Moment hierarchy for the spin-1/2 Heisenberg model on an eight-coordinated cubic net, J = (−1, 0.5)

Spins 1/2 sit on an infinite eight-coordinated cubic net. Its 3D cell has six sites (A1 to A6), and A4(0,−1,0) is A4 shifted by (0,−1,0) cells. Each cell's 24 bonds form two symmetry classes:
class 1, J₁ = −1: A1–A2, A1–A3, A1–A4(0,−1,0), A1–A5(−1,−1,0), A2–A3, A2–A4(0,−1,−1), A2–A6(0,−1,−1), A3–A5(0,−1,0), A3–A6(1,0,0), A4–A5(−1,0,0), A4–A6, A5–A6(1,1,0) (making a connected net)
class 2, J₂ = 0.5: A1–A2(−1,−1,0), A1–A3(−1,0,−1), A1–A4(−1,−1,−1), A1–A5, A2–A3(0,−1,−1), A2–A4, A2–A6(1,0,−1), A3–A5(0,0,1), A3–A6(0,0,−1), A4–A5(−1,−1,−1), A4–A6(−1,0,−1), A5–A6 (making a connected net)
H = Σ J Sᵢ·Sⱼ counts each bond once, with ħ = 1. Bound the ground-state energy per site, e.

Bounds and proved ranges are rounded outwards (lower ends down, upper ends up), and a tiny safety margin can shift even round values. Gaps and percentages come from the printed numbers.

Let c₁, c₂ be the means of ⟨S·S⟩ over each class. Then e = −2c₁ + c₂. Adding angular momenta shows −c₁ ≥ −1/4 on a bond and 4c₂ ≥ −3/2 on a four-arm star (A1, A5, A2(−1,−1,0), A3(−1,0,−1), A4(−1,−1,−1)). Multiplying by 2 and 0.25 and summing gives e ≥ −0.8750.

Any state bounds e from above. These repeat a unit along the given cell vectors, perhaps with commuting or disjoint gates on top, so that interval arithmetic can evaluate them on the infinite lattice.
optimized unit | repeated by | e ≤
24 unentangled spins | (1,1,2) (1,−1,0) (0,1,−1) | −0.5083
24 spins with 96 commuting gates exp(−iθSᶻSᶻ), one a bond, in local axes | (1,1,2) (1,−1,0) (0,1,−1) | −0.5346
one 16-site and one 8-site cluster | (1,1,2) (1,−1,0) (0,1,−1) | −0.5210
one 16-site and one 8-site cluster joined by six 4-site gates | (1,1,2) (1,−1,0) (0,1,−1) | −0.5298

The matrix ⟨P†Q⟩ over any list of operators is positive semidefinite in every state. A ground state averaged over symmetries keeps its energy, so entries can be equated under translations and 12 point operations, and many vanish or coincide by spin symmetries and time reversal. Optimizing over the remaining entries, or moments, is a semidefinite program, whose dual certificate is verified in interval arithmetic. The list is centred on A1, with 1 included, and reach is the sum of an operator's sites' distances from the centre, in bonds. For example, with A1, A2, A5 as sites 0 to 2, the matrix's real part, summed over components, includes
P \ Q | S₀ | S₁ | S₂ | iS₀×S₁ | iS₀×S₂
S₀ | 3/4 | c₁ | c₂ | −c₁ | −c₂
S₁ | c₁ | 3/4 | ⟨S₁·S₂⟩ | c₁ | 0
S₂ | c₂ | ⟨S₁·S₂⟩ | 3/4 | 0 | c₂
iS₀×S₁ | −c₁ | c₁ | 0 | 3/8 − (1/2)c₁ | (1/2)⟨S₁·S₂⟩
iS₀×S₂ | −c₂ | 0 | c₂ | (1/2)⟨S₁·S₂⟩ | 3/8 − (1/2)c₂

rung | operators added (how many) | moments | e ≥ | relative gap to −0.5346 | uncertified c₁, c₂ | seconds
1 | Sᵢ to reach 1 (9) | 16 | −2.2501 | 321% | 0.75, −0.75 | <0.1
2 | Sᵢ·Sⱼ on bonds to reach 2 (10) | 23 | −0.9454 | 77% | 0.25, −0.45 | <0.1
3 | Sᵢ×Sⱼ on bonds to reach 3 (62) | 968 | −0.8246 | 54% | 0.25, −0.33 | 0.6
4 | rank-2 SᵢSⱼ on bonds to reach 2 (10) | 968 | −0.8246 | 54% | 0.25, −0.33 | 0.6
5 | three-spin products to reach 2 (112) | 1226 | −0.8111 | 52% | 0.24, −0.32 | 1
6 | Sᵢ to reach 2 (53); Sᵢ·Sⱼ on bonds to reach 4 (100); Sᵢ×Sⱼ on bonds to reach 4 (100); rank-2 SᵢSⱼ on bonds to reach 4 (100) | 3782 | −0.6401 | 20% | 0.19, −0.25 | 24
Rank 2 is the symmetric traceless part of the tensor product. Three-spin products live on connected triples, as Sᵢ(Sⱼ·Sₖ) and Sᵢ·(Sⱼ×Sₖ). The levels of a four-arm star require 4c₂ ≥ −1.5, but rungs 1 and 2 have −3.00 and −1.80. Rung 3 has −1.32.

Starting from rung 5's −0.8111, each group of operators is either dropped or extended by one shell, and the extensions' gains were used to choose rung 6:
operators | e ≥ if dropped | next reach (how many) | moments | e ≥ if extended
Sᵢ | −0.8160 | 2 (53) | 2632 | −0.6439
Sᵢ·Sⱼ on bonds | −0.8111 | 3 (62) | 1608 | −0.8109
Sᵢ×Sⱼ on bonds | −0.8569 | 4 (100) | 1738 | −0.8037
rank-2 SᵢSⱼ on bonds | −0.8111 | 3 (62) | 1608 | −0.8111
three-spin products | −0.8246 | 3 (320) | 3081 | −0.6561
Dropping Sᵢ×Sⱼ on bonds costs most, 0.0458 or 17% of that rung's gap. Of the extensions that were run, that of Sᵢ gains most, 0.1672 or 60% of that rung's gap. Adding Sᵢ·Sⱼ on bonds gained 1.3047 at first, but none of that is lost by dropping them now.

Rung 6 raises the −0.8750 worked out above to −0.6401, with a separate certificate that isn't printed. So −0.6401 ≤ e ≤ −0.5346, which is 0.0263 to 0.1318 below the unentangled state's −0.5083. Diagonalizing 18 sites with periods (1,1,2) (1,0,0) (0,1,−1) gives an uncertified −0.5447. Minimizing and maximizing a mean under rung 5 and e ≤ −0.5346 bounds it too.
symmetry-averaged mean | rung 6, uncertified | best trial state | proved range
c₁ | 0.195 | 0.165 | ≥ 0.081
c₂ | −0.251 | −0.206 | −0.373 to −0.034
S·S on A1–A4 (2 steps) | −0.042 | not run | −0.573 to 0.108
S·S on A1–A6 (2 steps) | 0.074 | not run | ≥ −0.180
S·S on A1–A1(1,0,0) (3 steps) | 0.047 | not run | not run
S·S on A1–A1(0,1,0) (3 steps) | −0.058 | not run | not run

At other values of J₂, rung 5 and a state with commuting gates, its repeating unit and angles chosen afresh for each row, give these bounds, beside the rung's uncertified means:
J₂ | e ≥ | e ≤ | relative gap | c₁ | c₂ | S·S on A1–A4
−0.1 | −0.5501 | −0.5499 | 0.036% | 0.25 | 0.25 | 0.25
0.1 | −0.5604 | −0.4499 | 25% | 0.25 | −0.30 | −0.29
0.3 | −0.6841 | −0.4658 | 47% | 0.25 | −0.31 | −0.28
0.7 | −0.9408 | −0.6186 | 52% | 0.24 | −0.33 | −0.27
0.9 | −1.0727 | −0.7051 | 52% | 0.24 | −0.33 | −0.26
1.3 | −1.3414 | −0.8829 | 52% | 0.23 | −0.34 | −0.25